Stability against breakup of charges (+4, −1, −1, −1, −1) of masses (10, 1.5, 1.5, 1.5, 1)

Five point charges move in continuous three-dimensional space, with H = Σ pᵢ²/2mᵢ + Σᵢ<ⱼ qᵢqⱼ/rᵢⱼ and ħ = 1. Particles 1 to 5 have charges +4, −1, −1, −1, −1 and masses 10, 1.5, 1.5, 1.5, 1. E is the bottom of the spectrum, at zero total momentum. No exclusion principle is imposed, as if identical particles were bosons or all had different internal states. Labels such as 12 name groups of particles. Is there a bound state, and by how much?

All bounds are rounded outwards (lower ones down, upper ones up). Percentages come from the printed numbers and, except the first trial function's, are rounded down.

By the HVZ theorem the continuum starts at the lowest breakup into two fragments. A trial energy proves binding only against lower bounds on those. A fragment with no attraction counts as 0, and a pair with attraction −g/r and ν = 1/mᵢ + 1/mⱼ has −g²/(2ν). Triples are bounded below by a verified local energy (Barta) or by their pairs, and quadruples by a splitting into triples. Upper bounds come from Gaussians or from their own breakups. Rounded outwards:
12, 13, 14: g = 4, ν = 23/30, energy [−10.4348, −10.4347]
15: g = 4, ν = 1.1, energy [−7.2728, −7.2727]
123, 124, 134: [−17.8195, −17.7949], at least 70% below its pair 12
125, 135, 145: [−15.2329, −15.2092], at least 45% below its pair 12
1234: [−22.6735, −22.5102]
1235, 1245, 1345: [−20.6085, −20.4701]

The breakups, up to symmetry, are:
fragments | their charges | energy
1234 + 5 | +1, −1 | [−22.6735, −22.5102]
1235 + 4 | +1, −1 | [−20.6085, −20.4701]
123 + 45 | +2, −2 | [−17.8195, −17.7949]
125 + 34 | +2, −2 | [−15.2329, −15.2092]
235 + 14 | −3, +3 | [−10.4348, −10.4347]
234 + 15 | −3, +3 | [−7.2728, −7.2727]
2345 + 1 | −4, +4 | 0
The lowest is 1234 + 5. If the lowest breakup has oppositely charged fragments, their 1/r tail binds them. Here every breakup is of that type. So the system is bound whatever a trial function gives.

A first trial function is exp(−Σ aᵢⱼrᵢⱼ²), with a₁₂ = a₁₃ = a₁₄ = 5.2, a₁₅ = 0.41 and the rest zero. Its kinetic energy is (3/2)Σaν ≈ (3/2)(3 × 5.2 × 23/30 + 0.41 × 1.1) ≈ 18.62. Each ⟨1/r⟩ is √(8/(πΩ)), where Ω is the pair's resistance in a network of conductances aᵢⱼ: Ω₁₂ = Ω₁₃ = Ω₁₄ = 0.1923, Ω₁₅ = 2.439, Ω₂₃ = Ω₂₄ = Ω₃₄ = 0.3846, Ω₂₅ = Ω₃₅ = Ω₄₅ = 2.631. The potential energy is −12 × 3.639 − 4 × 1.022 + 3 × 2.573 + 3 × 0.9838 ≈ −37.09. The total, about −18.47, is 19% short of −22.6735.

Sums of such Gaussians, symmetrized and with every aᵢⱼ locally optimized as a random search adds terms, under a growing cap on their widths, give in ball arithmetic the upper bounds U. Margins are relative, and rounded down.
Gaussians | U | margin below −22.6735 | below −22.5102 (no proof) | seconds
1 | −21.05 | −7.17% | −6.49% | 0.03
4 | −23.05 | 1.66% | 2.39% | 0.1
12 | −23.42 | 3.29% | 4.04% | 0.8
35 | −23.5116 | 3.69% | 4.44% | 2.4
100 | −23.5238 | 3.75% | 4.50% | 8.0
300 | −23.5249 | 3.75% | 4.50% | 41

U first passes −22.6735 with four Gaussians. The system is bound, by at least 0.851. A separate splitting of H into triples gives E ≥ −24.012, so the binding energy is at most 1.51.

In the last trial state (⟨1/r⟩ is rounded so as to raise the energy, and ⟨r⟩ is uncertified):
pairs | qᵢqⱼ | ⟨1/r⟩ | ⟨r⟩ | ⟨r⟩ of the pair alone
12, 13, 14 | −4 | 4.2492 | 0.376 | 0.288
15 | −4 | 2.0597 | 0.822 | 0.413
23, 24, 34 | +1 | 2.4981 | 0.554 | –
25, 35, 45 | +1 | 1.5619 | 0.934 | –